Quantum Max Cut on a graph with 10 vertices and 13 edges

On 10 qubits, hᵢⱼ = (1 − SWAPᵢⱼ)/2 projects on a singlet. Bound the top eigenvalue λ of Σ hᵢⱼ over the 13 edges 1–2, 1–8, 2–3, 3–4, 4–5, 5–6, 5–9, 5–10, 6–7, 7–8, 8–9, 8–10, 9–10.

Bounds are rounded outwards (lower ones down, upper ones up). Percentages come from the printed bounds, and the share of λ that the matching achieves is rounded down.

Any state's score bounds λ from below. A maximum cut, {1,3,5,7,10} | {2,4,6,8,9}, misses 5–10, 8–9, and scores 11/2 as a product state. Singlets on the matching 1–2, 3–4, 5–10, 6–7, 8–9 leave 1/4 on the other edges, and score 5 + 8/4 = 7.

From above, a star of d edges has Σh ≤ (d+1)/2, so the positive parts of 2⟨h⟩ − 1 form a fractional matching. Its dual, yᵢ + yⱼ ≥ 1 with y = 1/2 on every vertex, gives λ ≤ (13 + 5)/2 = 9.

Squares of Hermitian operators are nonnegative, and expand by h² = h and {hᵢⱼ, hᵢₖ} = (hᵢⱼ + hᵢₖ − hⱼₖ)/2. Images are under the 4 symmetries generated by (9 10) and (1 4)(2 3)(5 8)(6 7).
  (4 − 3h₁,₂ − 2h₁,₈)² = 16 − 12h₁,₂ − 9h₁,₈ − 3h₂,₈, weight 2, 2 images
  (3 − 2(h₁,₂ + h₂,₃))² = 9 − 6(h₁,₂ + h₂,₃) − 2h₁,₃, weight 4, 2 images
  (4 − 2h₅,₆ − 3h₆,₇)² = 16 − 9h₅,₆ − 12h₆,₇ − 3h₅,₇, weight 2, 2 images
  (5 − 2(h₁,₈ + h₇,₈ + h₈,₉ + h₈,₁₀))² = 25 − 10(h₁,₈ + h₇,₈ + h₈,₉ + h₈,₁₀) − 2(h₁,₇ + h₁,₉ + h₁,₁₀ + h₇,₉ + h₇,₁₀ + h₉,₁₀), weight 3, 2 images
  (3 − 2(h₅,₉ + h₅,₁₀ + h₉,₁₀))² = 9 − 6(h₅,₉ + h₅,₁₀ + h₉,₁₀), weight 3, 2 images
The weighted sum is ≥ 0, with constant 2×2×16 + 2×4×9 + 2×2×16 + 2×3×25 + 2×3×9 = 404. Dropping non-edges, each coefficient of −h should reach 48:
  1–2, 3–4: 2×12 + 4×6 = 48
  1–8, 4–5: 2×9 + 3×10 = 48
  2–3: 2×4×6 = 48
  5–6, 7–8: 2×9 + 3×10 = 48
  5–9, 5–10, 8–9, 8–10: 3×10 + 3×6 = 48
  6–7: 2×2×12 = 48
  9–10: 2×3×2 + 2×3×6 = 48
So λ ≤ 404/48 < 8.4167.

Diagonalization certifies 7.65109 ≤ λ ≤ 7.65110. Measured from the lower end, the stars are 18% off and these squares 10%. At level k of a hierarchy, a semidefinite program finds the best sum of squares of degree-k polynomials in Paulis or swaps:
  Pauli level 1 (21 moments): λ ≤ 10.2888, 34% off
  swap level 1 (251 moments): λ ≤ 7.8360, 2.4% off
  Pauli level 2 (251 moments, 0.2 s): λ ≤ 7.6734, 0.29% off
  swap level 1 plus products of two edges (623 moments, 0.3 s): λ ≤ 7.65110, <0.001% off

Uncertified ⟨h⟩ at swap level 1 (in brackets, the top eigenstate), for one edge of each symmetry class: 0.79 (0.71) on 1–2, 0.61 (0.71) on 1–8, 0.63 (0.71) on 2–3, 0.55 (0.71) on 5–6, 0.50 (0.25) on 5–9, 0.82 (0.71) on 6–7, 0.48 (1.00) on 9–10.

Total spin 5 scores 0. For each lower total spin S, the top eigenvalue, and its bound from swap level 1 with ⟨hS²⟩ = S(S+1)⟨h⟩ imposed:
  S = 4, irrep [9,1], dimension 10 − 1 = 9: x/2 ≈ 2.808, where x⁴ − 10x³ + 30x² − 32x + 10 = 0; bound 2.811
  S = 3, irrep [8,2], dimension 45 − 10 = 35: 5.119; bound 5.211
  S = 2, irrep [7,3], dimension 120 − 45 = 75: 6.690; bound 6.826
  S = 1, irrep [6,4], dimension 210 − 120 = 90: 7.274; bound 7.604
  S = 0, irrep [5,5], dimension 252 − 210 = 42: x/2 ≈ 7.651, where x³ − 32x² + 324x − 1048 = 0; bound 7.772
Only S = 0 has a bound reaching λ.

By the printed squares alone, the matching achieves 7/8.4167 ≥ 83.1% of λ.